CO₃²⁹⁺ as a triangle with a tail: a lower bound from the local energy, built term by term

An electron moves around these fixed nuclei, with positions (x, y, z) in bohr:
  1: charge 6 at (0.05, 0, 0)
  2: charge 8 at (−0.158, 0.12, 0)
  3: charge 8 at (−0.158, −0.12, 0)
  4: charge 8 at (0.295, 0, 0)
E is the ground-state energy. In atomic units, without the constant repulsion between the nuclei, H = −∇²/2 + V, where V is the sum over the nuclei of −(charge)/(distance from the nucleus). Write Δ for ∇².
A variational calculation with many Gaussians gives E ≈ −121.8 (computed). The task is to prove a lower bound without a basis set.

Terms that are alike share a coefficient, and are written as sums:
  Σ is over all the nuclei
  Σ_A is over nucleus 1
  Σ_B is over nuclei 2 and 3
  Σ_C is over nucleus 4
  Σ_K is over the pairs (1, 2) and (1, 3), 0.24 apart
  Σ_L is over the pair (1, 4), 0.25 apart
  Σ_M is over the pair (2, 3), 0.24 apart
  Σ_T is over the triple (1, 2, 3)
Inside a sum, a, b and d are the electron's distances from the first, second and third nucleus. So |∇a| = 1 and Δa = 2/a, and c = ∇a·∇b is the cosine of the angle between the directions to the two nuclei. Also r² = x² + y² + z².

The local energy of φ = exp(−S) is
  W = Hφ/φ = V + ΔS/2 − |∇S|²/2.
For any state ψ, integration by parts gives ⟨ψ|H − W|ψ⟩ = ∫|∇ψ − ψ∇φ/φ|²/2 ≥ 0, so E ≥ inf W (Barta's inequality). Here S must be finite inside the region. It may have cusps, but no kink across a surface, which would add a delta function to W. W is concave in the coefficients of S, so optimizing them is a convex problem with one constraint for each configuration, and only a few constraints are active. Adding a multiple of f to S changes W at the rate Δf/2 − ∇S·∇f. It can raise the best bound by at most its coefficient times the sum of these rates, weighted by the active constraints' Lagrange multipliers. Limits are for ε → 0⁺. Where W diverges, the constraint is that its leading coefficient is not negative, and the rates are those of that coefficient. The rates use the printed coefficients. Multipliers and optimized values are only computed. The multipliers add up to 1, apart from those where W diverges, and negligible ones are left out. “Proved” means that W ≥ the bound was verified for all configurations by interval arithmetic on boxes, with 1/r as a coordinate far away, and with each pole bounded through its coefficient. Proved bounds are rounded down, and the gaps and their percentages come from the bounds and E as printed.

Start with S = α Σ_A(a) + β Σ_B(a) + γ Σ_C(a), a product of orbitals on all the nuclei. W's poles at the nuclei must not be negative, so α ≥ 6, β ≥ 8 and γ ≥ 8. But far away all the ∇a are parallel, so |∇S|² tends to at least 900, and the best bound is only −450. S needs each cusp only near its own nucleus.

Each new term comes from a scan of simple ones, with additive constants sized from the variational calculation. Every candidate in turn is added, with all the coefficients roughly optimized, and one is picked by how close its bound comes to the computed E, with a penalty for a long formula. The other candidates shown are sampled afterwards, favouring those that gain, but leaving out any that beat it or nearly tie. Pairs of the candidates shown are tried too, though some may be skipped. A pair is kept only if it looks clearly better than those tried that include the term picked and have no tiny coefficient. The search also tries dropping a term that it added earlier, or changing any additive constant in it. These tries are reported only when they are adopted.

Round 1. About 310 candidates are tried for a term δf, including these:
  f = ln(1.5 Σ_A(exp(−15a)) + Σ_B(exp(−15a)) + Σ_C(exp(−15a))).
  f = x/√(1/200 + r²), Δf = 3r²x/((1/200 + r²)²√(1/200 + r²)) − 5x/((1/200 + r²)√(1/200 + r²)).
  f = Σ_L(ln(a² + b²)), Δf = Σ_L(12/(a² + b²) − 4a²/(a² + b²)² − 4b²/(a² + b²)² − 8abc/(a² + b²)²).
  f = Σ_K(1/(a² + b²)), Δf = Σ_K(−12/(a² + b²)² + 8a²/(a² + b²)³ + 8b²/(a² + b²)³ + 16abc/(a² + b²)³).
  f = ln(Σ(exp(−8a))), for which, with m for the sum, ∇m = Σ((−8 exp(−8a))∇a), Δm = Σ((64 − 16/a) exp(−8a)) and Δf = Δm/m − |∇m|²/m².
  f = Σ_A(ln(0.2 + a)), Δf = Σ_A(2/(a(0.2 + a)) − 1/(0.2 + a)²).
  f = Σ_L((a − b)²/(a + b)²), Δf = Σ_L(4(a − b)/(a(a + b)²) − 4(a − b)/(b(a + b)²) + 4(1 − c)/(a + b)² − 4(a − b)²/(a(a + b)³) − 4(a − b)²/(b(a + b)³) + 12(1 + c)(a − b)²/(a + b)⁴).
With all the coefficients optimized again:
  f | best δ | bound
  ln(1.5 Σ_A(exp(−15a)) + Σ_B(exp(−15a)) + Σ_C(exp(−15a))) | −0.42 | −134
  x/√(1/200 + r²) | no gain (meaning under about 1% of what is left to gain)
  Σ_L(ln(a² + b²)) | no gain
  Σ_K(1/(a² + b²)) | no gain
  ln(Σ(exp(−8a))) | −1.1 | −126
  Σ_A(ln(0.2 + a)) | 8.1 | −157
  Σ_L((a − b)²/(a + b)²) | −1.3 | −213
Keep ln(Σ(exp(−8a))), so that S = α Σ_A(a) + β Σ_B(a) + γ Σ_C(a) + δ ln(Σ(exp(−8a))).
With δ = −1.09, γ = 0.8, β = 1.7 and α = 0.3, E ≥ −126.2 is proved, which leaves a gap of 4.4 to the computed E.
At the optimum, the active constraints are:
  (1) (−0.076, 0, 0.106), 0.16 from nucleus 1: multiplier 0.66
  (2) (−0.18, 0.17, 0), 0.055 from nucleus 2: multiplier 0.25
  (3) (0.11, 0, 0), 0.060 from nucleus 1: multiplier 0.09

Round 2. About 270 candidates are tried for a term ηf, including these:
  f = Σ_K((a − b)²), Δf = Σ_K(12 − 4a/b − 4b/a − 4c).
  f = Σ_M(1/(a + b)), Δf = Σ_M(−2/(a(a + b)²) − 2/(b(a + b)²) + 4(1 + c)/(a + b)³).
  f = Σ_B(√(0.05 + a²)), Δf = Σ_B(3/√(0.05 + a²) − a²/((0.05 + a²)√(0.05 + a²))).
  f = Σ_T(ln(a + b + d)).
  f = Σ_M(ln(a² + b²)), Δf = Σ_M(12/(a² + b²) − 4a²/(a² + b²)² − 4b²/(a² + b²)² − 8abc/(a² + b²)²).
  f = Σ_B(ln(0.2 + a)), Δf = Σ_B(2/(a(0.2 + a)) − 1/(0.2 + a)²).
With all the coefficients optimized again:
  f | rates at (1), (2), (3) | weighted sum | best η | bound
  Σ_K((a − b)²) | 3.86, −5.24, −11.4 | 0.21 | no gain
  Σ_M(1/(a + b)) | 32, 120, 36 | 54 | 0.022 | −124.9
  Σ_B(√(0.05 + a²)) | 3.4, −2.6, −4.3 | 1.2 | 0.91 | −125.1
  Σ_T(ln(a + b + d)) | 0.39, −26, −5.4 | −6.7 | −0.085 | −125.5
  Σ_M(ln(a² + b²)) | 7.9, −56, −30 | −11 | −0.030 | −125.7
  Σ_B(ln(0.2 + a)) | −1.6, −4.2, −18 | −3.7 | −0.21 | −125.2
Keep Σ_M(1/(a + b)), so that S = α Σ_A(a) + β Σ_B(a) + γ Σ_C(a) + δ ln(Σ(exp(−8a))) + η Σ_M(1/(a + b)).
With η = 0.022, δ = −1.086, γ = 1, β = 1.9 and α = 0.23, E ≥ −125.1 is proved, which leaves a gap of 3.3.
At the optimum, the active constraints are:
  (1) (−0.074, 0, 0.115), 0.17 from nucleus 1: multiplier 0.38
  (2) (−0.11, 0, 0), 0.13 from nuclei 2 and 3: multiplier 0.24
  (3) (−0.19, 0.19, 0), 0.077 from nucleus 2: multiplier 0.23
  (4) (0.1, 0, 0), 0.050 from nucleus 1: multiplier 0.08
  (5) (0.36, 0, 0), 0.065 from nucleus 4: multiplier 0.07

Round 3. About 260 candidates are tried for a term ζf, including these:
  f = ln(Σ_A(exp(−10a)) + Σ_B(exp(−10a)) + 2 Σ_C(exp(−10a))).
  f = Σ_L(a/(a + b)), Δf = Σ_L(2/(a(a + b)) − 2(2 + c)/(a + b)² − 2a/(b(a + b)²) + 4a(1 + c)/(a + b)³).
  f = ln(0.1 Σ_A(exp(−4a)) + Σ_B(exp(−4a)) + Σ_C(exp(−4a))).
  f = ln(0.7 Σ_A(exp(−15a)) + Σ_B(exp(−15a)) + Σ_C(exp(−15a))).
With all the coefficients optimized again:
  f | rates at (1), (2), (3), (4), (5) | weighted sum | best ζ | bound
  ln(Σ_A(exp(−10a)) + Σ_B(exp(−10a)) + 2 Σ_C(exp(−10a))) | 26.5, −21.1, 15.6, −65.2, −11.9 | 2.5 | 0.64 | −123.8
  Σ_L(a/(a + b)) | −1.9, 3.6, −3.7, 29, 0.52 | 1.6 | 0.11 | −124.8
  ln(0.1 Σ_A(exp(−4a)) + Σ_B(exp(−4a)) + Σ_C(exp(−4a))) | 3.74, −20.3, 12.9, −8.02, 6.28 | −0.69 | −0.25 | −124.8
  ln(0.7 Σ_A(exp(−15a)) + Σ_B(exp(−15a)) + Σ_C(exp(−15a))) | 61, −1.4, 4.9, −120, −24 | 13 | 0.060 | −124.4
Keep ln(Σ_A(exp(−10a)) + Σ_B(exp(−10a)) + 2 Σ_C(exp(−10a))), so that S = α Σ_A(a) + β Σ_B(a) + γ Σ_C(a) + δ ln(Σ(exp(−8a))) + η Σ_M(1/(a + b)) + ζ ln(Σ_A(exp(−10a)) + Σ_B(exp(−10a)) + 2 Σ_C(exp(−10a))).
With ζ = 0.6, η = 0.03, δ = −1.94, γ = 1.01, β = 1.74 and α = −0.34, E ≥ −123.81 is proved, which leaves a gap of 2.0.
At the optimum, the active constraints are:
  (1) (−0.17, 0.2, 0), 0.081 from nucleus 2: multiplier 0.38
  (2) (−0.11, 0, 0), 0.13 from nuclei 2 and 3: multiplier 0.29
  (3) (0.03, 0, 0.09), 0.092 from nucleus 1: multiplier 0.26
  (4) (0.16, 0, 0.08), 0.14 from nucleus 1: multiplier 0.07

Round 4. About 260 candidates are tried for a term κf, including these:
  f = x²y²/(0.05 + r²)², Δf = 2x²/(0.05 + r²)² + 2y²/(0.05 + r²)² − 44x²y²/(0.05 + r²)³ + 24r²x²y²/(0.05 + r²)⁴.
  f = ln(Σ_A(exp(−8a)) + 0.03 Σ_B(exp(−8a)) + Σ_C(exp(−8a))).
  f = 1/Σ(1/(0.1 + a)), for which, with m for the sum, ∇m = Σ((−1/(0.1 + a)²)∇a), Δm = Σ(2/(0.1 + a)³ − 2/(a(0.1 + a)²)) and Δf = 2|∇m|²/m³ − Δm/m².
  f = ln(Σ_A(exp(−6a)) + 0.2 Σ_B(exp(−6a)) + Σ_C(exp(−6a))).
  f = Σ_M(1/(a² + b²)), Δf = Σ_M(−12/(a² + b²)² + 8a²/(a² + b²)³ + 8b²/(a² + b²)³ + 16abc/(a² + b²)³).
  f = √(0.02 + r²), Δf = 3/√(0.02 + r²) − r²/((0.02 + r²)√(0.02 + r²)).
With all the coefficients optimized again:
  f | rates at (1), (2), (3), (4) | weighted sum | best κ | bound
  x²y²/(0.05 + r²)² | −10, 3.1, 0.26, 3.8 | −2.6 | −0.28 | −123.22
  ln(Σ_A(exp(−8a)) + 0.03 Σ_B(exp(−8a)) + Σ_C(exp(−8a))) | 51.8, −40.0, −24.3, −5.32 | 1.4 | no gain
  1/Σ(1/(0.1 + a)) | −1.1, 0.78, −0.025, −0.22 | −0.21 | −0.85 | −123.64
  ln(Σ_A(exp(−6a)) + 0.2 Σ_B(exp(−6a)) + Σ_C(exp(−6a))) | 31.4, −24.8, −13.4, −6.30 | 0.82 | 0.055 | −123.72
  Σ_M(1/(a² + b²)) | 820, −4400, 350, 170 | −860 | −0.00025 | −123.62
  √(0.02 + r²) | −6.2, 7.2, 3.3, −0.71 | 0.54 | 0.89 | −123.48
Keep x²y²/(0.05 + r²)², so that S = α Σ_A(a) + β Σ_B(a) + γ Σ_C(a) + δ ln(Σ(exp(−8a))) + η Σ_M(1/(a + b)) + ζ ln(Σ_A(exp(−10a)) + Σ_B(exp(−10a)) + 2 Σ_C(exp(−10a))) + κx²y²/(0.05 + r²)².
With κ = −0.3, ζ = 0.67, η = 0.02, δ = −2.027, γ = 1.28, β = 1.63 and α = −0.36, E ≥ −123.28 is proved, which leaves a gap of 1.5.
At the optimum, the active constraints are:
  (1) (−0.099, 0.214, 0), 0.11 from nucleus 2: multiplier 0.42
  (2) (−0.104, 0, 0), 0.13 from nuclei 2 and 3: multiplier 0.26
  (3) (0.01, 0, 0.08), 0.089 from nucleus 1: multiplier 0.15
  (4) (−0.196, 0.141, 0), 0.043 from nucleus 2: multiplier 0.09
  (5) (0.17, 0, 0.11), 0.16 from nucleus 1: multiplier 0.08
  (6) (0.05 + ε, 0, 0), on nucleus 1: εW → α − 5.58δ − 7.39ζ − 6 (to three digits), multiplier 0.28

Round 5. About 250 candidates are tried for a term νf, including these:
  f = Σ_M(ab/(0.05 + a + b)), Δf = Σ_M(2a/(b(0.05 + a + b)) + 2b/(a(0.05 + a + b)) + 2c/(0.05 + a + b) − 2a(2 + c)/(0.05 + a + b)² − 2b(2 + c)/(0.05 + a + b)² + 4ab(1 + c)/(0.05 + a + b)³).
  f = (x³ − 3xy²)/(1/200 + r²)², Δf = −36x³/(1/200 + r²)³ + 108xy²/(1/200 + r²)³ + 24r²x³/(1/200 + r²)⁴ − 72r²xy²/(1/200 + r²)⁴.
  f = ln(0.03 Σ_A(exp(−10a)) + Σ_B(exp(−10a)) + Σ_C(exp(−10a))).
  f = x²y²/(0.02 + r²)³, Δf = 2x²/(0.02 + r²)³ + 2y²/(0.02 + r²)³ − 66x²y²/(0.02 + r²)⁴ + 48r²x²y²/(0.02 + r²)⁵.
  f = Σ_M(ln(0.005 + (a − b)²)), Δf = Σ_M(4(a − b)/(a(0.005 + (a − b)²)) − 4(a − b)/(b(0.005 + (a − b)²)) + 4(1 − c)/(0.005 + (a − b)²) + 8(a − b)²(c − 1)/(0.005 + (a − b)²)²).
  f = Σ_M(ab/(0.5 + a + b)), Δf = Σ_M(2a/(b(0.5 + a + b)) + 2b/(a(0.5 + a + b)) + 2c/(0.5 + a + b) − 2a(2 + c)/(0.5 + a + b)² − 2b(2 + c)/(0.5 + a + b)² + 4ab(1 + c)/(0.5 + a + b)³).
With all the coefficients optimized again:
  f | rates at (1), (2), (3), (4), (5), (6) | weighted sum | best ν | bound
  Σ_M(ab/(0.05 + a + b)) | −1.9, 1.1, −0.15, 5.7, −2.1, 0 | −0.19 | no gain
  (x³ − 3xy²)/(1/200 + r²)² | −230, 2800, −9.1, −96, −240, 0 | 600 | 0.00024 | −123.15
  ln(0.03 Σ_A(exp(−10a)) + Σ_B(exp(−10a)) + Σ_C(exp(−10a))) | 25, −31, 21, −89, −4.4, −1.0 | −3.1 | no gain
  x²y²/(0.02 + r²)³ | 33, 370, 5.4, −150, 130, 0 | 110 | 0.0040 | −123.08
  Σ_M(ln(0.005 + (a − b)²)) | −57, 670, 230, −140, 86, 0 | 180 | 0.0012 | −123.10
  Σ_M(ab/(0.5 + a + b)) | −0.93, 1.2, 0.21, 3.3, −1.6, 0 | 0.12 | no gain
Keep x²y²/(0.02 + r²)³, so that S = α Σ_A(a) + β Σ_B(a) + γ Σ_C(a) + δ ln(Σ(exp(−8a))) + η Σ_M(1/(a + b)) + ζ ln(Σ_A(exp(−10a)) + Σ_B(exp(−10a)) + 2 Σ_C(exp(−10a))) + κx²y²/(0.05 + r²)² + νx²y²/(0.02 + r²)³.
With ν = 0.004, κ = −0.35, ζ = 0.7, η = 0.023, δ = −2.084, γ = 1.35, β = 1.611 and α = −0.42, E ≥ −123.15 is proved, which leaves a gap of 1.4.
At the optimum, the active constraints with the largest multipliers are:
  (1) (−0.007, 0, 0.097), 0.11 from nucleus 1: multiplier 0.64
  (2) (0.39, 0, 0), 0.095 from nucleus 4: multiplier 0.09
  (3) (−0.205, 0.122, 0.001), 0.047 from nucleus 2: multiplier 0.09
  (4) (−0.17, 0.08, 0), 0.042 from nucleus 2: multiplier 0.07

Round 6. About 250 candidates are tried for a term τf, including these:
  f = x²y²/(0.02 + r²)², Δf = 2x²/(0.02 + r²)² + 2y²/(0.02 + r²)² − 44x²y²/(0.02 + r²)³ + 24r²x²y²/(0.02 + r²)⁴.
  f = ln(5 Σ_A(exp(−8a)) + Σ_B(exp(−8a)) + Σ_C(exp(−8a))).
  f = √(0.05 + r²), Δf = 3/√(0.05 + r²) − r²/((0.05 + r²)√(0.05 + r²)).
  f = x²y²/(1/200 + r²)², Δf = 2x²/(1/200 + r²)² + 2y²/(1/200 + r²)² − 44x²y²/(1/200 + r²)³ + 24r²x²y²/(1/200 + r²)⁴.
  f = x/(1/200 + r²), Δf = 8r²x/(1/200 + r²)³ − 10x/(1/200 + r²)².
  f = Σ_L(1/(0.05 + ab)), Δf = Σ_L(−2a/(b(0.05 + ab)²) − 2b/(a(0.05 + ab)²) − 2c/(0.05 + ab)² + 2a²/(0.05 + ab)³ + 2b²/(0.05 + ab)³ + 4abc/(0.05 + ab)³).
  f = Σ_K(ab/(a + b)), Δf = Σ_K(2a/(b(a + b)) + 2b/(a(a + b)) + 2c/(a + b) − 2a(2 + c)/(a + b)² − 2b(2 + c)/(a + b)² + 4ab(1 + c)/(a + b)³).
With all the coefficients optimized again:
  f | best τ | bound
  x²y²/(0.02 + r²)² | −0.22 | −123.06
  ln(5 Σ_A(exp(−8a)) + Σ_B(exp(−8a)) + Σ_C(exp(−8a))) | −0.017 | −123.05
  √(0.05 + r²) | 0.89 | −122.88
  x²y²/(1/200 + r²)² | no gain
  x/(1/200 + r²) | no gain
  Σ_L(1/(0.05 + ab)) | 0.0034 | −122.94
  Σ_K(ab/(a + b)) | −0.046 | −123.06
Keep √(0.05 + r²), so that S = α Σ_A(a) + β Σ_B(a) + γ Σ_C(a) + δ ln(Σ(exp(−8a))) + η Σ_M(1/(a + b)) + ζ ln(Σ_A(exp(−10a)) + Σ_B(exp(−10a)) + 2 Σ_C(exp(−10a))) + κx²y²/(0.05 + r²)² + νx²y²/(0.02 + r²)³ + τ√(0.05 + r²).
With τ = 0.9, ν = 0.003, κ = −0.26, ζ = 0.6, η = 0.018, δ = −1.971, γ = 0.93, β = 1.37 and α = −0.565, E ≥ −122.92 is proved, which leaves a gap of 1.1.

In all, S = −0.565 Σ_A(a) + 1.37 Σ_B(a) + 0.93 Σ_C(a) − 1.971 ln(Σ(exp(−8a))) + 0.018 Σ_M(1/(a + b)) + 0.6 ln(Σ_A(exp(−10a)) + Σ_B(exp(−10a)) + 2 Σ_C(exp(−10a))) − 0.26x²y²/(0.05 + r²)² + 0.003x²y²/(0.02 + r²)³ + 0.9√(0.05 + r²)
gives E ≥ −122.92. The gap is 0.92% of the binding energy, −E.